The minimal polynomial of an Ising model with transverse fields on some sites on a triangle

Each site has a spin ½ with Pauli matrices X, Y, Z, and a string is a product of these. Without writing a matrix, find the lowest eigenvalue E₀ of
  (a) H = −3Z₁Z₂ − 3Z₁Z₃ − 3Z₂Z₃ − 2X₃
  (b) H = Z₁Z₂ + 2Z₁Z₃ + 2Z₂Z₃ − 2X₁ − 2X₂
  (c) H = −3Z₁Z₂ − 3Z₁Z₃ − 3Z₂Z₃ − 4X₃

Bounds are rounded outwards (lower ones down, upper ones up). Percentages come from the rounded numbers as printed, and are rounded up.

(a) In H², only commuting pairs leave cross terms:
  2(−3Z₁Z₂)(−3Z₁Z₃) = 18Z₂Z₃
  2(−3Z₁Z₂)(−3Z₂Z₃) = 18Z₁Z₃
  2(−3Z₁Z₂)(−2X₃) = 12Z₁Z₂X₃
  2(−3Z₁Z₃)(−3Z₂Z₃) = 18Z₁Z₂
Multiplying on,
  H² = 31 + 18Z₂Z₃ + 18Z₁Z₃ + 12Z₁Z₂X₃ + 18Z₁Z₂
  H³ = −162 − 225Z₁Z₂ − 201Z₁Z₃ − 201Z₂Z₃ − 98X₃ − 36Z₁Z₂X₃
  H⁴ = 2077 + 1764Z₂Z₃ + 1764Z₁Z₃ + 744Z₁Z₂X₃ + 1764Z₁Z₂ + 432X₃

Try H⁴ = a + bH + cH² + dH³. Four of the coefficients require
  X₃: −2b − 98d = 432
  Z₁Z₂X₃: 12c − 36d = 744
  constant: a + 31c − 162d = 2077
  Z₁Z₂: −3b + 18c − 225d = 1764
The only solution is a = 155, b = −216, c = 62, d = 0, and it fits every string. No lower degree works, so the eigenvalues are exactly the roots of x⁴ − 62x² + 216x − 155 = (x − 5)(x − 1)(x² + 6x − 31). The lowest root is −3 − 2√10 ≈ −9.3246.

Dividing out that root leaves q(x) = x³ + (−3 − 2√10)x² + (−13 + 12√10)x + 15 − 10√10, with q(E₀) = −960 − 288√10, and the projector on the lowest level is
  q(H)/q(E₀) = (1/4)[1 + Z₁Z₂ + (3√10/10)Z₁Z₃ + (3√10/10)Z₂Z₃ + (√10/10)X₃ + (√10/10)Z₁Z₂X₃].
Its trace is 8·(1/4) = 2, the number of ground states, and each coefficient in the bracket is that string's mean over them. As a check, ⟨H⟩ = −3 − 3·(3√10/10) − 3·(3√10/10) − 2·(√10/10) = −3 − 2√10.

(b) The cross terms are
  2(Z₁Z₂)(2Z₁Z₃) = 4Z₂Z₃
  2(Z₁Z₂)(2Z₂Z₃) = 4Z₁Z₃
  2(2Z₁Z₃)(2Z₂Z₃) = 8Z₁Z₂
  2(2Z₁Z₃)(−2X₂) = −8Z₁X₂Z₃
  2(2Z₂Z₃)(−2X₁) = −8X₁Z₂Z₃
  2(−2X₁)(−2X₂) = 8X₁X₂
Multiplying on,
  H² = 17 + 4Z₂Z₃ + 4Z₁Z₃ + 8Z₁Z₂ − 8Z₁X₂Z₃ − 8X₁Z₂Z₃ + 8X₁X₂
  H³ = 24 + 33Z₁Z₂ + 70Z₁Z₃ + 70Z₂Z₃ − 66X₁ − 66X₂ − 8X₁Z₂Z₃ − 8Z₁X₂Z₃ − 8Y₁Y₂
  H⁴ = 577 + 200Z₂Z₃ + 200Z₁Z₃ + 304Z₁Z₂ − 272Z₁X₂Z₃ − 272X₁Z₂Z₃ + 272X₁X₂ − 64X₁ − 64X₂

Try H⁴ = a + bH + cH² + dH³. Four of the coefficients require
  X₁X₂: 8c = 272
  Y₁Y₂: −8d = 0
  X₁: −2b − 66d = −64
  constant: a + 17c + 24d = 577
The only solution is a = −1, b = 32, c = 34, d = 0, which fits every string and gives x⁴ − 34x² − 32x + 1 = (x + 1)(x³ − x² − 33x + 1). At x = −5.29 − u, x³ − x² − 33x + 1 is −(u³ + 16.87u² + 61.5323u + 0.449…), which has no zero for u ≥ 0, and at x = −5.28 it has the other sign, about 0.16. The factor x + 1 vanishes at −1. So the lowest root lies between −5.29 and −5.28.

For comparison, take the state (unnormalized, with Z = 1 on ↑):
  5|↑↑↓⟩ + 3|↑↓↓⟩ + 3|↓↑↓⟩ + |↓↓↓⟩ on sites 1, 2 and 3, with ⟨X₁⟩ = ⟨X₂⟩ = 9/11, ⟨Z₁Z₂⟩ = 2/11, ⟨Z₁Z₃⟩ = ⟨Z₂Z₃⟩ = −6/11
This gives ⟨H⟩ = 2/11 + 2·(−6/11) + 2·(−6/11) − 2·(9/11) − 2·(9/11) = −58/11 ≤ −5.2727. So −5.29 ≤ E₀ ≤ −5.28, and that state misses at most 0.33% of E₀.

(c) The cross terms are
  2(−3Z₁Z₂)(−3Z₁Z₃) = 18Z₂Z₃
  2(−3Z₁Z₂)(−3Z₂Z₃) = 18Z₁Z₃
  2(−3Z₁Z₂)(−4X₃) = 24Z₁Z₂X₃
  2(−3Z₁Z₃)(−3Z₂Z₃) = 18Z₁Z₂
Multiplying on,
  H² = 43 + 18Z₂Z₃ + 18Z₁Z₃ + 24Z₁Z₂X₃ + 18Z₁Z₂
  H³ = −162 − 333Z₁Z₂ − 237Z₁Z₃ − 237Z₂Z₃ − 244X₃ − 72Z₁Z₂X₃
  H⁴ = 3397 + 2196Z₂Z₃ + 2196Z₁Z₃ + 2064Z₁Z₂X₃ + 2196Z₁Z₂ + 864X₃

Try H⁴ = a + bH + cH² + dH³. Four of the coefficients require
  X₃: −4b − 244d = 864
  Z₁Z₂X₃: 24c − 72d = 2064
  constant: a + 43c − 162d = 3397
  Z₁Z₂: −3b + 18c − 333d = 2196
The only solution is a = −301, b = −216, c = 86, d = 0, which fits every string and gives x⁴ − 86x² + 216x + 301 = (x − 7)(x + 1)(x² + 6x − 43). The lowest root is −3 − 2√13 ≈ −10.2111.

Now q(x) = x³ + (−3 − 2√13)x² + (−25 + 12√13)x − 21 + 14√13, with q(E₀) = −1248 − 288√13, and
  q(H)/q(E₀) = (1/4)[1 + Z₁Z₂ + (3√13/13)Z₁Z₃ + (3√13/13)Z₂Z₃ + (2√13/13)X₃ + (2√13/13)Z₁Z₂X₃].
Its trace is 8·(1/4) = 2. As a check, ⟨H⟩ = −3 − 3·(3√13/13) − 3·(3√13/13) − 4·(2√13/13) = −3 − 2√13.